Weighted clusters for the spin-1/2 Heisenberg model on a modulated simple cubic lattice, J = (0.3, 1)

Spins 1/2 sit on an infinite simple cubic lattice with a periodic pattern of couplings. Its 3D cell has three sites (A1 to A3), and A3(0,0,1) is A3 shifted by (0,0,1) cells. Each cell's nine bonds form two symmetry classes:
class 1, J₁ = 0.3: A1–A2, A1–A3, A2–A3(0,0,1) (making chains)
class 2, J₂ = 1: A1–A2(1,0,0), A1–A2(1,−1,0), A1–A3(0,−1,0), A1–A3(1,−1,0), A2–A3(−1,0,1), A2–A3(0,−1,1) (making a connected net)
H = Σ J Sᵢ·Sⱼ counts each bond once, with ħ = 1. Bound the ground-state energy per site, e.

Bounds are rounded outwards (lower ones down, upper ones up), and a tiny safety margin can shift even round values. Unless stated otherwise, gaps and percentages come from the printed numbers.

Let c₁, c₂ be the means of ⟨S·S⟩ over each class. Then e = 0.3 c₁ + 2c₂. Adding angular momenta shows 4c₂ ≥ −3/2 on a four-arm star (A1, A2(1,0,0), A3(0,−1,0), A2(1,−1,0), A3(1,−1,0)) and 2c₁ + 4c₂ ≥ −2 on a six-arm star (A1, A2, A3, A2(1,0,0), A3(0,−1,0), A2(1,−1,0), A3(1,−1,0)). Multiplying by 0.35 and 0.15 and summing gives e ≥ −0.8250.

Any state bounds e from above. These repeat a unit along the given cell vectors, perhaps with commuting or disjoint gates on top, so that interval arithmetic can evaluate them on the infinite lattice.
optimized unit | repeated by | e ≤
six unentangled spins | (1,0,0) (0,1,0) (0,0,2) | −0.575 + 10⁻⁶
six spins with 18 commuting gates exp(−iθSᶻSᶻ), one a bond, in local axes | (1,0,0) (0,1,0) (0,0,2) | −0.7012
one 16-site and one 8-site cluster | (2,−2,0) (1,1,0) (0,0,2) | −0.6526
one 16-site and one 8-site cluster joined by six 4-site gates | (2,−2,0) (1,1,0) (0,0,2) | −0.6975

For Anderson's cluster bound, spread one cell's total couplings, 0.9 for c₁ and 6 for c₂, over the matching terms in a cluster, to make an operator W. Averaged over its symmetry copies, ⟨W⟩ = 3e in the ground state, so e ≥ λ/3 for its lowest eigenvalue λ. The weights can be tuned, and other terms added with weights that cancel over equivalent places, since neither changes that average. These are five of 46 clusters tried with tuned weights, each the best trade-off of bound and simplicity in its size range, except V, picked as a weaker contrast:
I, a class-2 bond with three of its ten neighbours: A1, A2(1,0,0), A1(0,1,0), A3, A3(1,−1,1)
II, a class-2 bond with six of its ten neighbours: A1, A2(1,0,0), A1(0,1,0), A3, A1(1,0,0), A3(1,−1,0), A3(0,0,1), A3(1,−1,1)
III, A1 with its six neighbours and four further sites: A1, A2, A3, A2(1,−1,0), A3(1,−1,0), A2(1,0,0), A3(0,−1,0), A1(−1,0,0), A1(0,1,0), A1(1,0,0), A1(0,−1,0)
IV, A1 with its six neighbours and six further sites: A1, A2, A3, A2(1,−1,0), A3(1,−1,0), A2(1,0,0), A3(0,−1,0), A1(−1,0,0), A1(0,1,0), A1(1,0,0), A1(0,−1,0), A2(1,−1,−1), A3(1,−1,1)
V, a square with eight of its 16 neighbours and one further site: A1, A2, A3(0,0,1), A2(1,0,0), A1(−1,0,0), A3(−1,0,1), A2(−1,0,0), A1(−1,1,0), A3(0,−1,1), A2(0,1,0), A2(1,−1,0), A3, A1(0,0,1)

The table has certified lower bounds on e, with the number of free weights in brackets. The gap is from a row's best bound to the best trial state's energy, relative to that energy's magnitude, 0.7012.
cluster | sites | bonds by class | equal weights | tuned weights | added pair terms | added four-site terms | gap | seconds
I | 5 | 1+4 | −1.0124 | −0.9791 (3) | −0.9701 (4) | none free | 38% | <0.1
II | 8 | 2+7 | −0.9253 | −0.8119 (7) | −0.8103 (15) | −0.8103 (30) | 16% | 0.2
III | 11 | 4+10 | −0.9694 | −0.7991 (5) | −0.7930 (15) | −0.7929 (36) | 13% | 2
IV | 13 | 6+12 | −0.9477 | −0.7953 (7) | −0.7860 (23) | not run | 12% | 2
V | 13 | 6+12 | −0.9026 | −0.7991 (7) | −0.7840 (22) | not run | 12% | 3
On V, tuned weights close 51% of the gap from −0.9026 and added pair terms 7.5%.

Number the sites of IV from 1 to 13. Each row's terms share its weight evenly.
for | terms | equal weight | mean in a ground state of that W | tuned weight
c₁ | 1–2, 1–3 | 0.3 | −0.173 | 1.15
c₁ | 4–13, 5–12 | 0.3 | −0.197 | −0.15
c₁ | 6–10, 7–11 | 0.3 | −0.184 | −0.1
c₂ | 1–4, 1–5 | 1 | −0.302 | 2.66
c₂ | 1–6, 1–7 | 1 | −0.304 | 2.76
c₂ | 2–8, 3–9 | 1 | −0.660 | 0.04
c₂ | 4–11, 5–10 | 1 | −0.606 | 0.14
c₂ | 6–9, 7–8 | 1 | −0.265 | 0.19
c₂ | 6–13, 7–12 | 1 | −0.539 | 0.21
Equal weights let c₂ be −0.660 on 2–8 but −0.265 on the equivalent 6–9. Tuning gives these two terms the weights 0.020 and 0.095, and both means become −0.361 in a mixture of the tuned W's lowest states. For total Sᶻ = 1/2, 3/2, 5/2, 7/2, 9/2, W's lowest levels are −2.3856, −2.3717, −2.3501, −2.3248, −2.2648, and no other sector goes below the least of them. With these rounded weights, interval Cholesky factorization proves W ≥ −2.3857, so e ≥ −0.7953.

That optimum still tells apart operators that the lattice makes equivalent. Added terms equalize the sets (a), (b) and (c) in turn, each the best of up to four tried, using nine of the 16 further free weights.
set | added terms | mean just before its turn | weight
(a) | S·S on 1–8, 1–9 | 0.235 | −0.63
(a) | S·S on 1–10, 1–11 | 0.217 | −0.86
(a) | S·S on 2–4, 3–5 | 0.240 | 0.37
(a) | S·S on 4–6, 5–7 | 0.239 | 1.12
(b) | S·S on 1–12, 1–13 | 0.213 | −1.07
(b) | S·S on 2–7, 3–6 | 0.240 | 0.37
(b) | S·S on 4–7, 5–6 | 0.235 | 0.39
(b) | S·S on 10–13, 11–12 | 0.229 | 0.31
(c) | S·S on 2–9, 3–8 | −0.314 | 0.04
(c) | S·S on 2–11, 3–10 | −0.325 | 0.01
(c) | S·S on 2–13, 3–12 | −0.353 | 0
(c) | S·S on 4–10, 5–11 | −0.361 | −0.05
The nine earlier weights are now 0.97, −0.08, 0.01, 2.88, 2.92, 0.07, 0.01, 0.12, 0. With this rounding, W ≥ −2.3603, so e ≥ −0.7868, a gain of 0.0085. With unrounded weights, the three steps bring 47%, 48% and 5% of the gain. The table's −0.7860 comes from a separate certificate, with all 23 free weights tuned to seven decimals.

The best lower bound is the table's entry for V with added pair terms, whose certificate isn't printed. So −0.7840 ≤ e ≤ −0.7012, which is 0.1262 to 0.2090 below the unentangled state's −0.575. Quantum Monte Carlo on 1152 sites at temperature 1/40 gives an uncertified −0.7164 ± 0.0002, 82% of the way from the lower bound to the upper.
uncertified mean | optimum of cluster V | best trial state | difference × coefficient in e
c₁ | −0.2497 | −0.2247 | 0.0075
c₂ | −0.3545 | −0.3169 | 0.0752
The last column adds up to 0.0827, which differs from cluster V's gap of 0.0828 owing to rounding.

Retuning cluster IV, without added terms, at other values of J₁ gives these bounds, beside its uncertified means:
J₁ | e ≥ | c₁ | c₂
−0.3 | −0.6927 | −0.02 | −0.35
−0.1 | −0.7125 | −0.16 | −0.36
0.1 | −0.7501 | −0.21 | −0.36
0.5 | −0.8468 | −0.27 | −0.36
0.7 | −0.9039 | −0.30 | −0.35
1.1 | −1.0329 | −0.34 | −0.33
Used as a trial state at another J₁, the original ground state has energy e + (c₁)(J₁ − 0.3), which can't be below that row's bound. Since e ≤ −0.7012, J₁ = 1.1 gives c₁ ≥ (−1.0329 + 0.7012)/0.8 ≥ −0.415 and J₁ = −0.3 gives c₁ ≤ (−0.6927 + 0.7012)/(−0.6) ≤ −0.014.